Bottom of the lowest band, from local energies, in a base-centred orthorhombic lattice with space group C222

A particle in the infinite continuum has H = −∇² + V, where

V = −0.4 C₁ + 0.4 C₂ + 0.3 C₃
C₁ = cos z
C₂ = cos x cos y
C₃ = sin x sin y sin z

The coordinates are the phases bᵢ·r of the conventional cell's reciprocal basis, so ∇² = ∂x² + 1.5∂y² + 0.5∂z², with energies in units of ħ²b₁²/2m. Reciprocal vectors G = (h, j, l) have integer entries with h + j even, and |G|² = h² + 1.5j² + 0.5l². Bound the least energy E₀, which is measured from V's mean.

Bounds are rounded outwards (lower ones down, upper ones up). Percentages come from the printed numbers.

Term by term V ≥ −(0.4×1 + 0.4×1 + 0.3×1) = −1.1, and subdividing the cell proves V ≥ v = −0.801. To improve on E₀ ≥ −0.801, write H = (∇ + ∇S)†·(∇ + ∇S) + ε, with S real and periodic. Here ε = V + ∇²S − |∇S|² is the local energy of exp(−S). The first term is nonnegative and annihilates exp(−S), so min ε ≤ E₀ ≤ max ε (Barta).

Build S from C₁, C₂ and C₃. Each symmetrized wave C below has −∇²C = tC, so its coefficient in ∇Cᵢ·∇Cⱼ is that in CᵢCⱼ times (tᵢ + tⱼ − t)/2.

wave | t | size at most
C₁ | 0.5 | 1
C₂ | 2.5 | 1
C₃ | 3 | 1
C₄ = cos 2z | 2 | 1
C₅ = cos x cos y cos z | 3 | 1
C₆ = cos 2x | 4 | 1
C₇ = sin x sin y sin 2z | 4.5 | 1
C₈ = cos 2x cos 2z | 6 | 1
C₉ = cos 2y | 6 | 1
C₁₀ = cos 2y cos 2z | 8 | 1
C₁₁ = cos 2x cos 2y | 10 | 1
C₁₂ = sin 2x sin 2y sin z | 10.5 | 1
C₁₃ = cos 2x cos 2y cos 2z | 12 | 1

C₁² = 1/2 + (1/2) C₄, so |∇C₁|² = 1/4 − (1/4) C₄
C₁C₂ = C₅, so ∇C₁·∇C₂ = 0
C₁C₃ = (1/2) C₇, so ∇C₁·∇C₃ = −(1/4) C₇
C₂² = 1/4 + (1/4) C₆ + (1/4) C₉ + (1/4) C₁₁, so |∇C₂|² = 5/8 + (1/8) C₆ − (1/8) C₉ − (5/8) C₁₁
C₂C₃ = (1/4) C₁₂, so ∇C₂·∇C₃ = −(5/8) C₁₂
C₃² = 1/8 − (1/8) C₄ − (1/8) C₆ + (1/8) C₈ − (1/8) C₉ + (1/8) C₁₀ + (1/8) C₁₁ − (1/8) C₁₃, so |∇C₃|² = 3/8 − (1/4) C₄ − (1/8) C₆ − (1/8) C₁₀ − (1/4) C₁₁ + (3/8) C₁₃

For S = s₁C₁ + s₂C₂ + s₃C₃, ε has mean −0.25 s₁² − 0.625 s₂² − 0.375 s₃², and its terms include C₁ times −0.4 − 0.5 s₁, C₂ times 0.4 − 2.5 s₂ and C₃ times 0.3 − 3 s₃.

The coefficients −0.8, 0.16 and 0.1 would make ∇²S cancel V. Tuned for a term-by-term estimate, S = −0.45 C₁ + 0.16 C₂ + 0.1 C₃ gives
ε = −0.070375 − 0.175 C₁ + 0.053125 C₄ − 0.00195 C₆ − 0.0225 C₇ + 0.0032 C₉ + 0.00125 C₁₀ + 0.0185 C₁₁ + 0.02 C₁₂ − 0.00375 C₁₃.
The waves add up to at most 0.2993 in size, so E₀ ≥ −0.370.

Tuned for the true minimum, S = −0.49 C₁ + 0.15 C₂ + 0.086 C₃ gives
ε = −0.076861 − 0.155 C₁ + 0.025 C₂ + 0.042 C₃ + 0.061874 C₄ − 0.001888 C₆ − 0.02107 C₇ + 0.0028125 C₉ + 0.0009245 C₁₀ + 0.0159115 C₁₁ + 0.016125 C₁₂ − 0.0027735 C₁₃.
Subdivision proves −0.213 ≤ ε ≤ 0.19 everywhere.

Since min ε is concave in S, it can be maximized numerically, and then proved by subdivision. The listed waves join S in order of their terms' sizes in the last ε above. The shortfall is measured from the upper end of −0.14974 ≤ E₀ ≤ −0.14973, which Ritz's method and a Schur complement give in 553 fully symmetric functions (the ground state is positive, so it has that symmetry).

waves in S | rounded coefficients of C₁, C₂, C₃ | E₀ ≥ | relative shortfall | time
C₁, C₂ and C₃ | −0.49, 0.15, 0.086 | −0.2117 | 41% | 82 ms
+ C₄, C₇ | −0.63, 0.15, 0.092 | −0.1831 | 22% | 0.2 s
+ C₉, C₁₁, C₁₂ | −0.62, 0.16, 0.095 | −0.1661 | 11% | 0.3 s
+ C₅, C₆, C₈, C₁₀, C₁₃ | −0.62, 0.16, 0.097 | −0.1624 | 8.5% | 0.8 s
+ 13 more from the previous row's ε | −0.70, 0.16, 0.099 | −0.1518 | 1.4% | 0.8 s

Add one wave to C₁, C₂ and C₃ and optimize again, for six of the ten others. C₄ with a rounded coefficient of 0.029 gives E₀ ≥ −0.1833 (removing 46% of the shortfall), C₉ with 0.00078 gives −0.2072 (7.3%), C₁₁ with 0.0026 gives −0.2044 (12%) and C₁₃ with −0.0018 gives −0.2075 (6.8%). C₇ and C₁₂ each remove little or nothing.

Second-order perturbation theory gives −0.4²×(1/2)/0.5 − 0.4²×(1/4)/2.5 − 0.3²×(1/8)/3 ≈ −0.1798, which is provably too low, by about 20% of |E₀|.